Temple and Schur bounds for Cr₃Cu₂ as an open chain of 5

Sites 1, 5 are Cu²⁺ (s = 1/2); sites 2, 3, 4 are Cr³⁺ (s = 3/2). H = Σ J Sᵢ·Sⱼ over 4 bonds (model values, cm⁻¹):
J = 10 on 1–2, 4–5
J = 5 on 2–3
J = 4 on 3–4
Bound E(S), the lowest energy of total spin S, and find the ground state's spin.

Bounds are rounded outwards (lower ones down, upper ones up), and the squared elements w and the terms of Schur's sum are rounded up. Errors and differences come from the printed numbers.

With S(…) summing spins, H is H₀ = 10 S₁·S₂ + 10 S₄·S₅ + 4 S(1,2,4,5)·S₃ plus V = −4 S₁·S₃ + S₂·S₃ − 4 S₃·S₅. If S(1,2), S(4,5) and S(1,2,4,5) have spins a, b and c, H₀ has Kambe's levels ε = 5 a(a+1) + 5 b(b+1) − 2 c(c+1) + 2 S(S+1) − 52.5. Piece by piece,
  −4 S₁·S₃ ≥ −4×(1/2)×(3/2) = −3
  S₂·S₃ ≥ −(3/2)×(3/2 + 1) = −3.75
  −4 S₃·S₅ ≥ −4×(3/2)×(1/2) = −3
So V ≥ −3 − 3.75 − 3 = −9.75.

By Weyl, a sector's nth level is at least its nth ε − 9.75; ρ is this bound for n = 2. Its first Kambe state has ⟨H⟩ = η ≥ E, where each bond of V adds J × projection factors × the dot product of the groups it joins. V's squared elements w to other states follow from 6j symbols, and only nonzero ones are listed. Temple gives E ≥ η − Σw/(ρ − η) if η < ρ. The Schur complement gives E ≥ L if L < ρ and Σ w/(ε − 9.75 − L) ≤ η − L.

S = 1/2, 8 multiplets: (a, b, c) = (1, 1, 2) at ε = −43, (1, 1, 1) at −35, (1, 2, 2) at −23, (2, 1, 2) at −23, …
  η = −43 − 4×(−1/8)×(−9/2) + 1×(5/8)×(−9/2) − 4×(−1/8)×(−9/2) = −50.3125, and ρ = −44.75.
  To (1, 1, 1) at −35: w = (−4 − 5×1 + 4)²×5/256 < 0.4883
  To (1, 2, 2) at −23: w = 4²×81/256 = 5.0625
  To (2, 1, 2) at −23: w = (−4 − 1)²×81/256 < 7.911
  To (1, 2, 1) at −15: w = 4²×1/256 = 0.0625
  To (2, 1, 1) at −15: w = (−4 − 1)²×1/256 < 0.09766
  Temple: E ≥ −50.3125 − 13.62196/5.5625 ≥ −52.762, worse than Weyl's −52.75.
  Schur: L = −51.103 works, as 0.4883/6.353 + 5.0625/18.353 + 7.911/18.353 + 0.0625/26.353 + 0.09766/26.353 ≤ 0.0769 + 0.2759 + 0.4311 + 0.0024 + 0.0038 = 0.7901 ≤ 0.7905.

S = 3/2, 13 multiplets: (a, b, c) = (1, 1, 2) at ε = −37, (1, 1, 1) at −29, (1, 2, 3) at −29, (2, 1, 3) at −29, …
  η = −37 − 4×(−1/8)×(−3) + 1×(5/8)×(−3) − 4×(−1/8)×(−3) = −41.875, and ρ = −38.75.
  To (1, 1, 1) at −29: w = (−4 − 5×1 + 4)²×1/16 = 1.5625
  To (1, 2, 3) at −29: w = 4²×63/160 = 6.3
  To (2, 1, 3) at −29: w = (−4 − 1)²×63/160 < 9.844
  To (1, 2, 2) at −17: w = 4²×9/64 = 2.25
  To (2, 1, 2) at −17: w = (−4 − 1)²×9/64 < 3.516
  To (1, 2, 1) at −9: w = 4²×1/80 = 0.2
  To (2, 1, 1) at −9: w = (−4 − 1)²×1/80 = 0.3125
  Temple: E ≥ −41.875 − 23.985/3.125 ≥ −49.551, worse than Weyl's −46.75.
  Schur: L = −45.03 works, as 1.5625/6.28 + 6.3/6.28 + 9.844/6.28 + 2.25/18.28 + 3.516/18.28 + 0.2/26.28 + 0.3125/26.28 ≤ 0.2489 + 1.0032 + 1.5676 + 0.1231 + 0.1924 + 0.0077 + 0.0119 = 3.1548 ≤ 3.155.

Diagonalization certifies −50.81143 ≤ E(1/2) ≤ −50.81142. Errors from that upper end, relative to η − E ≈ −50.3125 + 50.81142 = 0.49892, with Schur and Ritz keeping the lowest Kambe states exactly:
  Weyl: ≥ −52.75 (389%)
  Temple: ≥ −52.762 (391%)
  1 state: ≥ −51.103 (58%), ≤ −50.3125 (100%)
  2 states: ≥ −51.061 (50%), ≤ −50.355 (91%)
  4 states: ≥ −50.8164 (1.0%), ≤ −50.797 (2.9%)
  6 states: ≥ −50.8145 (0.62%), ≤ −50.8022 (1.8%)
  7 states: ≥ −50.81145 (<0.01%), ≤ −50.81134 (0.016%)
Second-order perturbation theory, −50.3125 − 0.4883/8 − 5.0625/20 − 7.911/20 − 0.0625/28 − 0.09766/28 ≈ −51.028, is too low by 43% of η − E.

For other spins Weyl gives E(5/2) ≥ −36.75 from (1, 1, 2), E(7/2) ≥ −22.75 from (1, 1, 2), E(9/2) ≥ 3.25 from (1, 2, 3), and no less for the rest. So S = 1/2 is lowest, by between −45.03 + 50.81142 = 5.78142 and −41.875 + 50.81143 = 8.93643 cm⁻¹.